TE gap above band 4 of a rectangular photonic crystal of round holes, with plane group p2gg

Light in the plane of an infinite crystal obeys −∇·(∇H/ε) = (2πν)² H, for the field perpendicular to the plane, where ν is 1 over the vacuum wavelength. The cell is spanned by perpendicular vectors of lengths 1 and 1.25. With centres in fractional coordinates, ε = 1 in discs of radius 0.18 centred at (0.2, 0.6), (0.3, 0.1), (0.7, 0.9) and (0.8, 0.4); and ε = 6 elsewhere. Bound max ν₄(k) and min ν₅(k) over the Brillouin zone.

Bounds, including that on |k|, are rounded outwards (lower ones down, upper ones up). So are the percentages that bound gap/midgap, which come from the printed bounds on ν.

Wave vectors are listed in the reciprocal basis, so exp(2πi G·r) is periodic for integers G = (h, j), and |G|² = h² + 0.64j². The discs fill f = 4×π×0.18²/1.25 ≈ 0.3257 of the cell. So 1/ε has mean 0.4381 and Fourier coefficients (5/6) × f F S, where F = 2J₁(x)/x at x = 2π|G| × radius, and S is the mean of exp(−2πi G·r) over the centres. These are the first few, with each entry calculated from unrounded values:

G | G² | x | F | S | coefficient
(0, 1) | 0.64 | 0.90 | 0.901 | 0 | 0
(1, 0) | 1 | 1.13 | 0.848 | 0 | 0
(1, 1) | 1.64 | 1.45 | 0.760 | −0.25 | −0.0516
(0, 2) | 2.56 | 1.81 | 0.643 | 0.309 | 0.0539
(1, 2) | 3.56 | 2.13 | 0.529 | −0.905 | −0.1299
(2, 0) | 4 | 2.26 | 0.483 | −0.809 | −0.1061
(2, 1) | 4.64 | 2.44 | 0.421 | 0.345 | 0.0394

Write [g] for a function's matrix in the kept plane waves. Ritz's method, with [1/ε], gives upper bounds. By Cauchy–Schwarz, multiplication by a positive g is at least the operator that is [1/g]⁻¹ on those waves and 0 on the rest. Apply that to g = 1/ε − 1/c, with a constant c > 6. The omitted waves then decouple and see ε = c. So replacing [1/ε] by 1/c + [1/g]⁻¹ gives lower bounds, so long as each omitted wave has |k + G|² ≥ cν².

Symmetry and time reversal leave 1/4 of the zone, a quadrilateral with corners Γ = (0, 0), Y = (0, 1/2), X = (1/2, 0) and S = (1/2, 1/2). There |k| ≤ 0.6404, so c = (least omitted |G| − 0.6404)²/0.72², rounded down, serves up to ν = 0.72. The usual inverse rule, [ε]⁻¹, is the limit c → ∞, which has no such guarantee. Where a coarse search puts the edges:

waves | next G² | c | ν₄ at (0, 3/8) | ν₅ at X | ν₅ by the inverse rule | time
21 | 5.76 | 5.97 | ≤ 0.591, no lower bound | ≤ 0.689, no lower bound | 0.544 | 3 ms
59 | 16 | 21.7 | [0.492, 0.530] | [0.546, 0.628] | 0.555 | 8 ms
199 | 51.56 | 82.5 | [0.496, 0.512] | [0.558, 0.591] | 0.560 | 66 ms
603 | 153 | 265 | [0.4972, 0.5051] | [0.561, 0.579] | 0.562 | 0.7 s

With 603 waves, the symmetry points and corners have:

k | vacuum ν² | ν₄ | ν₅
Γ | 0, 16/25 (×2), 1 (×2) | [0.459, 0.469] | [0.575, 0.591]
Y | 4/25 (×2), 29/25 (×4) | [0.492, 0.501] | [0.602, 0.618]
X | 1/4 (×2), 0.89 (×4) | [0.425, 0.433] | [0.561, 0.579]
S | 0.41 (×4), 1.69 (×4) | [0.343, 0.352] | [0.675, 0.691]

The quadratic form is convex in k. So on a triangle, the top Ritz value in the centre's four lowest states is greatest at a corner, and bounds ν₄ from above. Five triangles give ν₄ ≤ 0.555:

corners | its ν there
Γ, (0, 1/4), (1/4, 1/4) | 0.487, 0.500, 0.505
Γ, X, (1/4, 1/4) | 0.521, 0.483, 0.490
(0, 1/4), Y, (1/4, 1/4) | 0.512, 0.531, 0.489
(1/4, 1/4), Y, S | 0.479, 0.555, 0.386
(1/4, 1/4), X, S | 0.479, 0.480, 0.384

For ν₅, take the lower-bound form, replace it by its tangent in k at the centre, and add a large penalty, of rank four, on its own four lowest states there. The least eigenvalue is then at most ν₅², and concave in k, so it's least at a corner. Five triangles give ν₅ ≥ 0.520:

corners | its ν there
Γ, Y, (1/4, 1/4) | 0.552, 0.569, 0.562
Γ, (1/4, 0), (1/4, 1/4) | 0.545, 0.584, 0.544
(1/4, 0), X, (1/4, 1/4) | 0.577, 0.534, 0.566
(1/4, 1/4), Y, S | 0.565, 0.555, 0.658
(1/4, 1/4), X, S | 0.568, 0.520, 0.655

Now bisect the worst cell repeatedly, each half keeping its parent's bound if that is better.

triangles | max ν₄ ≤ | min ν₅ ≥ | gap/midgap ≥ | time
2 + 2 | 0.580 | 0.497 | not proved | 0.6 s
5 + 5 | 0.555 | 0.520 | not proved | 2.0 s
20 + 20 | 0.509 | 0.559 | 9.3% | 8.9 s
80 + 80 | 0.506 | 0.561 | 10.3% | 40 s

So 0.506 < ν < 0.561 has no TE mode. Conversely ν₄ ≥ 0.4972 at (0, 3/8) and ν₅ ≤ 0.579 at X, which encloses both edges and limits the ratio to 15.3%. Before rounding, the cutoff's uncertainty in those two levels makes up nearly all of the enclosures' combined width. Those two Ritz states hold 92% and 66% of their electric energy where ε = 6.

TM modes fill this gap: band 5 runs from below 0.48 at X to above 0.587 at S.

With 293 waves and other sizes:

radius | max ν₄ | min ν₅
0.15 | [0.475, 0.483] | [0.501, 0.521]
0.17 | [0.488, 0.498] | [0.538, 0.562]
0.19 | [0.507, 0.522] | [0.582, 0.612]
0.21 | [0.531, 0.564] | [0.634, 0.666]

Raising ε anywhere lowers every frequency, so 0.522 < ν < 0.538 stays free of TE modes even if each radius errs independently by up to 0.01.